Confining the equilibrium size of ¹Ag in two electrons on charges 1/2, 1/3, 1/2 and 1/3 (square)

Two electrons move in the continuum around fixed point charges: X(1), X(2), X(3) and X(4) go round a square of side R. In atomic units Ĥ = h₁ + h₂ + 1/r₁₂ + C/R, with h = −∇²/2 − (1/2)/r_X(1) − (1/3)/r_X(2) − (1/2)/r_X(3) − (1/3)/r_X(4). Here C/R is the centres' exact repulsion, so C is 4·(1/6)/1 + (1/9)/1.414 + (1/4)/1.414 ≈ 0.922. The point group is D2h, with X(1) at (0.71, 0, 0)R, X(2) at (0, 0.71, 0)R, X(3) at (−0.71, 0, 0)R and X(4) at (0, −0.71, 0)R. E(R) is the lowest level in ¹Ag (totally symmetric). Where is its minimum, with the shape held fixed?

Bounds are rounded outwards (lower ones down, upper ones up), C is rounded down in the bound for small R, and each chord's constant term comes from its rounded slope. Gaps and percentages come from the printed numbers, and the gaps are rounded up.

At each size, h is replaced by certified lower bounds on its levels, and 1/r₁₂ by the smaller (Q r₁₂ Q)⁻¹ on a set Q of orbital pairs. That is Bazley's lower bound on E, and it also gives a ρ below the next level. A normalized ψ of K correlated Gaussians gives the upper bound λ, with residual r = (Ĥ − λ)ψ. For a shift c that makes Ĥ + c positive, (Ĥ − E)(Ĥ − ρ)/(Ĥ + c) ≥ 0. This weighted form of Temple's inequality puts E within the gap μ(ρ + c)/(ρ − λ) of λ, for a certified μ ≥ ⟨r|(Ĥ + c)⁻¹|r⟩, rounded up far enough to cover the rounding of λ. An uncertified scan with a small basis locates the well and guides the choice of sizes. At R = 1.82, where ρ = −0.257 and c = 1.584:

K | λ | weighted gap
8 | −0.4554 | 0.00334·1.327/0.1984 ≤ 0.0224
16 | −0.45659 | 0.000542·1.327/0.19959 ≤ 0.00361
32 | −0.456775 | 8.47×10⁻⁵·1.327/0.199775 ≤ 0.000563
64 | −0.4568051 | 9.73×10⁻⁶·1.327/0.1998051 ≤ 0.0000647
128 | −0.45680834 | 1.29×10⁻⁶·1.327/0.19980834 ≤ 0.00000857
256 | −0.45680871 | 1.93×10⁻⁷·1.327/0.19980871 ≤ 0.00000129

The well's lowest upper bound is U = −0.45680871, at R = 1.82. Other sizes, each with its own c, can do with fewer Gaussians where they lie well above that:

R | Bazley | ρ | K | λ | weighted gap | best lower bound L | seconds
0.8 | −0.2420 | 0.073 | 8 | −0.2251 | 0.00321·2.441/0.2981 ≤ 0.0263 | −0.2420 | 15
1.48 | −0.4586 | −0.221 | 32 | −0.446408 | 7.87×10⁻⁵·1.527/0.225408 ≤ 0.000534 | −0.446942 | 21
1.73 | −0.4662 | −0.250 | 64 | −0.4562190 | 8.47×10⁻⁶·1.388/0.2062190 ≤ 0.0000571 | −0.4562761 | 31
1.8 | −0.4666 | −0.255 | 256 | −0.456777326 | 1.44×10⁻⁷·1.343/0.201777326 ≤ 0.000000959 | −0.456778285 | 140
1.816 | −0.4664 | −0.257 | 256 | −0.456806641 | 1.30×10⁻⁷·1.346/0.199806641 ≤ 0.000000876 | −0.456807517 | 160
1.82 | −0.4666 | −0.257 | 256 | −0.45680871 | 1.93×10⁻⁷·1.327/0.19980871 ≤ 0.00000129 | −0.45681000 | 120
1.8285 | −0.4665 | −0.257 | 256 | −0.456806420 | 1.19×10⁻⁷·1.329/0.199806420 ≤ 0.000000792 | −0.456807212 | 140
1.845 | −0.4663 | −0.258 | 256 | −0.456776273 | 1.37×10⁻⁷·1.333/0.198776273 ≤ 0.000000919 | −0.456777192 | 140
1.92 | −0.4651 | −0.262 | 64 | −0.4562452 | 8.87×10⁻⁶·1.288/0.1942452 ≤ 0.0000589 | −0.4563041 | 26
2.25 | −0.4553 | −0.273 | 32 | −0.448538 | 9.08×10⁻⁵·1.168/0.175538 ≤ 0.000605 | −0.449143 | 19
4 | −0.3819 | −0.264 | 8 | −0.3779 | 0.00323·0.706/0.1139 ≤ 0.0201 | −0.3819 | 15
8.5 | −0.3006 | −0.235 | 8 | −0.29964 | 0.00106·0.677/0.06464 ≤ 0.01111 | −0.3006 | 54
18 | −0.2737 | −0.215 | 8 | −0.27281 | 0.000174·0.734/0.05781 ≤ 0.00221 | −0.2737 | 25

Scaling lengths by R turns R²Ĥ into a kinetic energy plus R times a fixed potential, so R²E is concave and lies above its chords. Between sizes a and b, R²(E − U) is therefore at least its own chord less |U|(R − a)(b − R). Give each size with L > U the reach w = R√((L − U)/|U|), rounded down. By Cauchy–Schwarz, E stays above U between two sizes whose reaches add up to more than the step between them:

R | L − U | w | w + next w, against the step
0.8 | 0.21480871 | 0.548 | 0.765 > 0.68
1.48 | 0.00986671 | 0.217 | 0.276 > 0.25
1.73 | 0.00053261 | 0.059 | 0.0736 > 0.07
1.8 | 0.000030425 | 0.0146 | 0.01753 > 0.016
1.816 | 0.000001193 | 0.00293 | —
1.82 | −0.00000129 | no reach | —
1.8285 | 0.000001498 | 0.00331 | 0.01861 > 0.0165
1.845 | 0.000031518 | 0.0153 | 0.0791 > 0.075
1.92 | 0.00050461 | 0.0638 | 0.3548 > 0.33
2.25 | 0.00766571 | 0.291 | 1.901 > 1.75
4 | 0.07490871 | 1.61 | 6.58 > 4.5
8.5 | 0.15620871 | 4.97 | 16.27 > 9.5
18 | 0.18310871 | 11.3 | —

For small R, uniting the centres and dropping the electrons' repulsion (1s², charge 5/3) gives E ≥ −25/9 + 0.922/R, which is at least 0.29 up to R = 0.3. Its reach there is 0.383, and 0.931 > 0.5 joins it to R = 0.8. For large R, the lowest level of h is above −0.1820 at R = 18 and never falls on stretching (Lieb and Simon), so from there on E ≥ −0.3640 > U. Over all R, then, E is lowest between R = 1.816 and 1.8285 (±0.34%). The chords there, rounded down to R²E ≥ 1.51353768 − 1.66300831R and 1.51820841 − 1.66557465R, keep E above −0.4568101 and −0.4568113, so that minimum is in [−0.4568113, −0.45680871]. The minimum is between 0.20680871 and 0.2068113 below separated centres with one 1s electron on a charge 1/2 and one 1s electron on another charge 1/2 (−1/8 − 1/8 = −0.25), a depth known to ±0.00063%. Other ways of breaking up, or of changing shape, may lie lower. Bazley's bounds alone first exceed U at R = 0.8 and 2.25, going outwards.